Boundary terms in a cluster bound for the two-orbital Kanamori model on the square lattice of staggered dimers at n = 2

Spin-½ electrons move on an infinite two-dimensional lattice with sites A and B in each cell. Each site i also has a second orbital, labelled i′. Each cell's bonds, with the far end's cell offset in brackets, are of three types:
  α (dimers): A–B, with t = 1, t′ = 1
  β (between dimers): B–A(1,0), B–A(0,1), with t = 0.3, t′ = 0.3
  γ (between dimers): B–A(1,1), with t = 0.3, t′ = 0.3
Each site has four bonds.

  H = Σ_bonds [−t T_ij − t′ T_i′j′] + Σ_sites [(U/2) q_i² + (U₂/2) q_i′² + U′ q_i q_i′ − J_H(2 S_i·S_i′ + (1/2) q_i q_i′ − P_ii′)],

with T_ij = Σ_σ (c†_iσ c_jσ + h.c.), q_i = n_i − 1, S_i the spin at i and P_ij = c†_i↑ c†_i↓ c_j↓ c_j↑ + h.c. Here U = 8, U₂ = 8, U′ = 4 and J_H = 2. There are n = 2 electrons per site, or 4 per cell, and e is the ground-state energy per site.

Take the clusters I = A00 B00 A01 and II = A00 B00 A11, with sites numbered 1 to 3 in that order. Sites are named by position, so B10 is site B of cell (1,0). Which equalities between the means of equivalent operators raise their lower bound on e most, starting from equal weights?

Bounds are rounded outwards (lower ones down, upper ones up). Gaps and percentages come from the printed numbers.

Averaging a ground state over the lattice's symmetries keeps its energy and gives equivalent terms equal means. All sites are equivalent. So if a cluster operator h has the same total coefficient, for each type of term, as one cell of H, then 2e = ⟨h⟩, which is at least the lowest level λ of h over all sectors of particle number and Sᶻ. Particle–hole symmetry makes a chemical potential unnecessary. A cluster's means refer to the lowest state of h, or to a mixture if there are several. Cluster I has the bonds α 12, β 23. Cluster II has the bonds α 12, γ 23. Equal weights on all their symmetric copies give
  h on I = −(2/3)(T_12 + T_1′2′) − 0.6(T_23 + T_2′3′) + (16/9)(q_1² + q_1′² + q_2² + q_2′² + q_3² + q_3′²) + (4/3)(q_1 q_1′ + q_2 q_2′ + q_3 q_3′) − (16/9)(S_1·S_1′ + S_2·S_2′ + S_3·S_3′) + (8/9)(P_11′ + P_22′ + P_33′),
  h on II = −(1/3)(T_12 + T_1′2′) − 0.3(T_23 + T_2′3′) + (8/9)(q_1² + q_1′² + q_2² + q_2′² + q_3² + q_3′²) + (2/3)(q_1 q_1′ + q_2 q_2′ + q_3 q_3′) − (8/9)(S_1·S_1′ + S_2·S_2′ + S_3·S_3′) + (4/9)(P_11′ + P_22′ + P_33′),
and, adding the two λ, e ≥ −1.6714. The largest sector has 400 states. Some of the means that should agree are (uncertified)
  q_1² in I 0.058, q_2² in I 0.095, q_3² in I 0.042, q_1² in II 0.058, q_2² in II 0.095, q_3² in II 0.042;
  q_1′² in I 0.058, q_2′² in I 0.095, q_3′² in I 0.042, q_1′² in II 0.058, q_2′² in II 0.095, q_3′² in II 0.042;
  S_1·S_1′ in I 0.219, S_2·S_2′ in I 0.198, S_3·S_3′ in I 0.228, S_1·S_1′ in II 0.219, S_2·S_2′ in II 0.198, S_3·S_3′ in II 0.228.

Upper bounds come from trial states. Uncorrelated sites, filled at random so as to minimize just the on-site terms, have energy −1. A Hartree–Fock state (local spins up to 0.49 per orbital, hardly any net spin) gives e ≤ −1.2524. Separate strips holding 3/4 of the bonds, in matrix-product states of bond dimension 120, give e ≤ −1.3229. A gap is the distance from a lower bound to −1.3229, relative to the energy −1 + 1.3229 = 0.3229 gained over the uncorrelated sites.

If operators F and G are equivalent in the lattice, a multiple of F − G may be added to h, and the best one forces ⟨F⟩ = ⟨G⟩. We write Y_ij = Σ_σ (c†_iσ c_jσ + h.c.)(n_i,−σ − n_j,−σ)². For the five types of operator whose means disagree most, among simple ones on up to three orbitals, imposing just the most violated relation gives
  q_2′² in II − q_3′² in I, with mean 0.053: e ≥ −1.6628;
  q_2² in II − q_3² in I, with mean 0.053: e ≥ −1.6628;
  q_2² T_2′3′ in I − q_3² T_2′3′ in I, with mean 0.033: e ≥ −1.6630;
  q_2² T_2′3′ in II − q_3² T_2′3′ in II, with mean 0.033: e ≥ −1.6672;
  q_2′² T_23 in I − q_3′² T_23 in I, with mean 0.033: e ≥ −1.6630.
Each step below makes such trials and keeps the best, reoptimizing all coefficients. An arrow is a translation, and ~ another symmetry.
step | F | G | their sites | ⟨F⟩, ⟨G⟩ before | both after | lower bound | its rise as a share of the starting gap
1 | q_2′² in II | q_3′² in I | B00 ~ A01 | 0.095, 0.042 | 0.060 | −1.6628 | 2.5%
2 | q_2′² in I | q_3′² in II | B00 ~ A11 | 0.109, 0.027 | 0.089 | −1.6319 | 8.9%
3 | q_2′² in I | q_1′² in II | B00 ~ A00 | 0.089, 0.027 | 0.076 | −1.6132 | 5.4%
4 | q_3′² in II | q_1′² in I | A11 → A00 | 0.076, 0.034 | 0.060 | −1.5941 | 5.5%
5 | q_2² in I | q_3² in I | B00 ~ A01 | 0.094, 0.048 | 0.083 | −1.5867 | 2.1%
6 | q_2 q_2′ in I | q_3 q_3′ in I | B00 ~ A01 | −0.003, −0.042 | −0.004 | −1.5614 | 7.3%
7 | q_2² in II | q_1² in I | B00 ~ A00 | 0.094, 0.040 | 0.061 | −1.5532 | 2.4%
8 | q_3² in I | q_3² in II | A01 → A11 | 0.078, 0.039 | 0.069 | −1.5489 | 1.2%
9 | q_3² q_3′² in II | q_2² q_2′² in II | A11 ~ B00 | 0.037, 0.005 | 0.008 | −1.5364 | 3.6%
10 | q_2² in II | q_1² in II | B00 ~ A00 | 0.070, 0.035 | 0.065 | −1.5316 | 1.4%
11 | q_1² q_1′² in I | q_2² q_2′² in I | A00 ~ B00 | 0.029, 0.006 | 0.007 | −1.5213 | 3.0%
12 | T_12 in I | T_12 in II | A00 B00 → A00 B00 | 0.611, 0.510 | 0.585 | −1.5197 | 0.5%
13 | Y_12 in II | Y_12 in I | A00 B00 → A00 B00 | 0.553, 0.538 | 0.552 | −1.5185 | 0.3%
14 | S_3·S_3′ in I | S_2·S_2′ in II | A01 ~ B00 | 0.222, 0.211 | 0.219 | −1.5151 | 1.0%
15 | q_2² T_1′2′ in I | q_1² T_1′2′ in I | B00 A00 ~ A00 B00 | 0.051, 0.037 | 0.045 | −1.5139 | 0.3%

At step 2 the largest mismatch, 0.130 between T_1′2′ in I and T_1′2′ in II, would have gained 0.0013, against 0.0309 for the one kept. Steps 9, 11, 13 and 15 bring in operators that h did not contain. Rounded to three decimals, the final certificate adds to h
  1.518(q_2′² in II − q_3′² in I) + 3.115(q_2′² in I − q_3′² in II) + 0.687(q_2′² in I − q_1′² in II) + 1.944(q_3′² in II − q_1′² in I) + 2.966(q_2² in I − q_3² in I) + 1.784(q_2 q_2′ in I − q_3 q_3′ in I) + 1.95(q_2² in II − q_1² in I) + 1.173(q_3² in I − q_3² in II) + 1.68(q_3² q_3′² in II − q_2² q_2′² in II) + 0.096(q_2² in II − q_1² in II) + 2.438(q_1² q_1′² in I − q_2² q_2′² in I) + 0.651(T_12 in I − T_12 in II) + 0.539(Y_12 in II − Y_12 in I) + 1.379(S_3·S_3′ in I − S_2·S_2′ in II) + 0.335(q_2² T_1′2′ in I − q_1² T_1′2′ in I).
With 0, 1, 2, … electrons the lowest levels are about 14.23, 7.76, 2.31, −1.32, −1.651, −1.56, −1.651, −1.56, −1.651, −1.32, 2.31, 7.76, 14.23 on I; 7.77, 4.99, 2.26, 0.27, −0.93, −1.377, −1.377, −1.377, −0.93, 0.27, 2.26, 4.99, 7.77 on II. The proved minima give e ≥ [−1.6514 − 1.3768]/2 = −1.5141. A separate certificate, not shown, has less rounded coefficients, and its own minima over all particle numbers give −1.5139.

Optimizing the weights of H's terms imposes 27 relations and gives −1.5022. Whole families (on any orbitals, primed or not), with X_ij = Σ_σ (c†_iσ c_jσ + h.c.)(n_i,−σ − ½), S_ij = ½ c†_i σ c_j + h.c. (σ being the Pauli matrices) and R_kij = c†_k↑ c†_k↓ (c_i↓ c_j↑ + c_j↓ c_i↑) + h.c., add to that:
family | more relations | lower bound | share of that gap closed
+ q_k² S_i·S_j | 30 | −1.4939 | 4.6%
+ q_k² T_ij | 20 | −1.5019 | 0.2%
+ q_i² q_j² | 12 | −1.5021 | 0.1%
+ the families on up to two orbitals together | 55 | −1.5021 | 0.1%
The single families' largest mismatches at the optimized weights are q_3² S_2·S_3′ in I −0.002 against q_2² S_2′·S_3 in I −0.006; q_2² T_2′3′ in I 0.041 against q_3² T_2′3′ in I 0.038; q_3² q_3′² in II 0.007 against q_2² q_2′² in I 0.006.
The families T_ij, q_i q_j, S_i·S_j, P_ij, X_ij, Y_ij, q_k T_ij, S_k·S_ij and R_kij, with 73 relations in all, gain next to nothing alone and have no row.

The gap 0.1792 of the bound −1.5021 splits among the terms of H by the difference of their uncertified means:
term | coefficient per site | mean in the bound | in the best trial state | part of the gap
q_i² | 4 | 0.05568 | 0.03313 | −0.090
q_i′² | 4 | 0.05569 | 0.03313 | −0.090
q_i q_i′ | 3 | −0.00378 | −0.00162 | 0.006
S_i·S_i′ | −4 | 0.21991 | 0.23246 | −0.050
P_ii′ | 2 | −0.00261 | −0.00115 | 0.003
T_ij on α bonds | −0.5 | 0.55832 | 0.61162 | −0.027
T_i′j′ on α bonds | −0.5 | 0.55836 | 0.61163 | −0.027
T_ij on β bonds | −0.3 | 0.54779 | 0.03365 | 0.154
T_i′j′ on β bonds | −0.3 | 0.54785 | 0.03366 | 0.154
T_ij on γ bonds | −0.15 | 0.54778 | 0.06375 | 0.073
T_i′j′ on γ bonds | −0.15 | 0.54784 | 0.06375 | 0.073

Result: −1.4939 ≤ e ≤ −1.3229, a gap of 53%. The lower bound comes from adding the family q_k² S_i·S_j, by a separate certificate that is not shown. The best mean-field energy found, −1.2524, is too high by 0.0705 to 0.2415.